Testing nine moments of two boson modes

The a are boson annihilation operators. Does any state have these means?
  (a) ⟨a₁⟩ = 0.1, ⟨a₂⟩ = −0.7, ⟨a₂²⟩ = 0.94, ⟨a₁a₂⟩ = −0.2, ⟨a₁a₂²⟩ = 0.4, ⟨a₁†a₁⟩ = 0.08, ⟨a₂†a₂⟩ = 0.58, ⟨a₂†a₁a₂⟩ = 0.2, ⟨a₁†a₂†a₁a₂⟩ = 0.9
  (b) ⟨a₁⟩ = 1.15, ⟨a₂⟩ = 0.1, ⟨a₂²⟩ = 0.4, ⟨a₁a₂⟩ = 0.4, ⟨a₁a₂²⟩ = 0.8, ⟨a₁†a₁⟩ = 2.15, ⟨a₂†a₂⟩ = 0.2, ⟨a₂†a₁a₂⟩ = −0.1, ⟨a₁†a₂†a₁a₂⟩ = 0
  (c) ⟨a₁⟩ = 0.15, ⟨a₂⟩ = 0.3, ⟨a₂²⟩ = −0.3, ⟨a₁a₂⟩ = −1.2, ⟨a₁a₂²⟩ = 0.5, ⟨a₁†a₁⟩ = 0.95, ⟨a₂†a₂⟩ = 0.8, ⟨a₂†a₁a₂⟩ = 0.3, ⟨a₁†a₂†a₁a₂⟩ = 0.6
  (d) ⟨a₁⟩ = −0.2, ⟨a₂⟩ = 0.1, ⟨a₂²⟩ = 0.2, ⟨a₁a₂⟩ = −0.2, ⟨a₁a₂²⟩ = 0.6, ⟨a₁†a₁⟩ = 1, ⟨a₂†a₂⟩ = 0.2, ⟨a₂†a₁a₂⟩ = 0, ⟨a₁†a₂†a₁a₂⟩ = 0.2

(a) For A = x₁ + x₂·a₂† + x₃·a₂ + x₄·a₁†a₂† with real x, every state has ⟨A†A⟩ = xᵀMx ≥ 0. Here Mᵢⱼ is the real part of ⟨Oᵢ†Oⱼ⟩, for the operators O in A. The given means are real, so the adjoint of each operator has the same mean:
  M₁₁ = 1; M₁₂ = ⟨a₂⟩; M₁₃ = ⟨a₂⟩; M₁₄ = ⟨a₁a₂⟩
  M₂₂ = 1 + ⟨a₂†a₂⟩; M₂₃ = ⟨a₂²⟩; M₂₄ = ⟨a₁⟩ + ⟨a₂†a₁a₂⟩
  M₃₃ = ⟨a₂†a₂⟩; M₃₄ = ⟨a₁a₂²⟩
  M₄₄ = 1 + ⟨a₁†a₁⟩ + ⟨a₂†a₂⟩ + ⟨a₁†a₂†a₁a₂⟩
With the given numbers, M = [[1, −0.7, −0.7, −0.2], [−0.7, 1.58, 0.94, 0.3], [−0.7, 0.94, 0.58, 0.4], [−0.2, 0.3, 0.4, 2.56]]. No principal 2 × 2 minor is negative. Completing squares,
  50xᵀMx = (1/2)(10x₁ − 7x₂ − 7x₃ − 2x₄)² + (1/18)(45x₂ + 9x₃ + 26x₄)² + (1/7164)(−513x₂ + 796x₄)² − (75409/796)x₂².

The squared forms are independent, so a negative coefficient makes xᵀMx negative for some x, and no state has these means. For example, A = 1 + 2a₂ − a₂† demands 2 + 2⟨a₂⟩ − 4⟨a₂²⟩ + 5⟨a₂†a₂⟩ ≥ 0, but 2 + 2·(−0.7) − 4·0.94 + 5·0.58 = −0.26.

(b) With the given numbers, M = [[1, 0.1, 0.1, 0.4], [0.1, 1.2, 0.4, 1.05], [0.1, 0.4, 0.2, 0.8], [0.4, 1.05, 0.8, 3.35]]. Completing squares,
  20xᵀMx = (x₁ + 4x₂ + 2x₃ + 8x₄)² + (1/3)(−11x₂ + 3x₄)² + (1/19)(19x₁ − 2x₂)² − (1855/57)x₂².

No state has these means: A = −5a₂ + a₂† + a₁†a₂† demands 2 + 2⟨a₁⟩ + ⟨a₁†a₁⟩ − 10⟨a₂²⟩ + 27⟨a₂†a₂⟩ − 10⟨a₁a₂²⟩ + 2⟨a₂†a₁a₂⟩ + ⟨a₁†a₂†a₁a₂⟩ ≥ 0, but 2 + 2·1.15 + 2.15 − 10·0.4 + 27·0.2 − 10·0.8 + 2·(−0.1) = −0.35.

(c) With the given numbers, M = [[1, 0.3, 0.3, −1.2], [0.3, 1.8, −0.3, 0.45], [0.3, −0.3, 0.8, 0.5], [−1.2, 0.45, 0.5, 3.35]]. Completing squares,
  20xᵀMx = (1/4)(3x₁ − 3x₂ + 8x₃ + 5x₄)² + (1/60)(11x₁ + 45x₂ + 17x₄)² + (1/3540)(236x₁ − 463x₄)² − (1091/236)x₄².

No state has these means: A = 2 − 2a₂ − a₂† + a₁†a₂† demands 6 − 2⟨a₁⟩ − 12⟨a₂⟩ + 4⟨a₁a₂⟩ + ⟨a₁†a₁⟩ + 4⟨a₂²⟩ + 6⟨a₂†a₂⟩ − 4⟨a₁a₂²⟩ − 2⟨a₂†a₁a₂⟩ + ⟨a₁†a₂†a₁a₂⟩ ≥ 0, but 6 − 2·0.15 − 12·0.3 + 4·(−1.2) + 0.95 + 4·(−0.3) + 6·0.8 − 4·0.5 − 2·0.3 + 0.6 = −0.15.

(d) With the given numbers, M = [[1, 0.1, 0.1, −0.2], [0.1, 1.2, 0.2, −0.2], [0.1, 0.2, 0.2, 0.6], [−0.2, −0.2, 0.6, 2.4]]. Completing squares,
  10xᵀMx = (1/2)(x₁ + 2x₂ + 2x₃ + 6x₄)² + (2/5)(5x₂ − 4x₄)² + (1/38)(19x₁ − 10x₄)² − (288/95)x₄².

No state has these means: A = 1 − 6a₂ + a₂† + 2a₁†a₂† demands 6 + 4⟨a₁⟩ − 10⟨a₂⟩ + 4⟨a₁a₂⟩ + 4⟨a₁†a₁⟩ − 12⟨a₂²⟩ + 41⟨a₂†a₂⟩ − 24⟨a₁a₂²⟩ + 4⟨a₂†a₁a₂⟩ + 4⟨a₁†a₂†a₁a₂⟩ ≥ 0, but 6 + 4·(−0.2) − 10·0.1 + 4·(−0.2) + 4 − 12·0.2 + 41·0.2 − 24·0.6 + 4·0.2 = −0.4.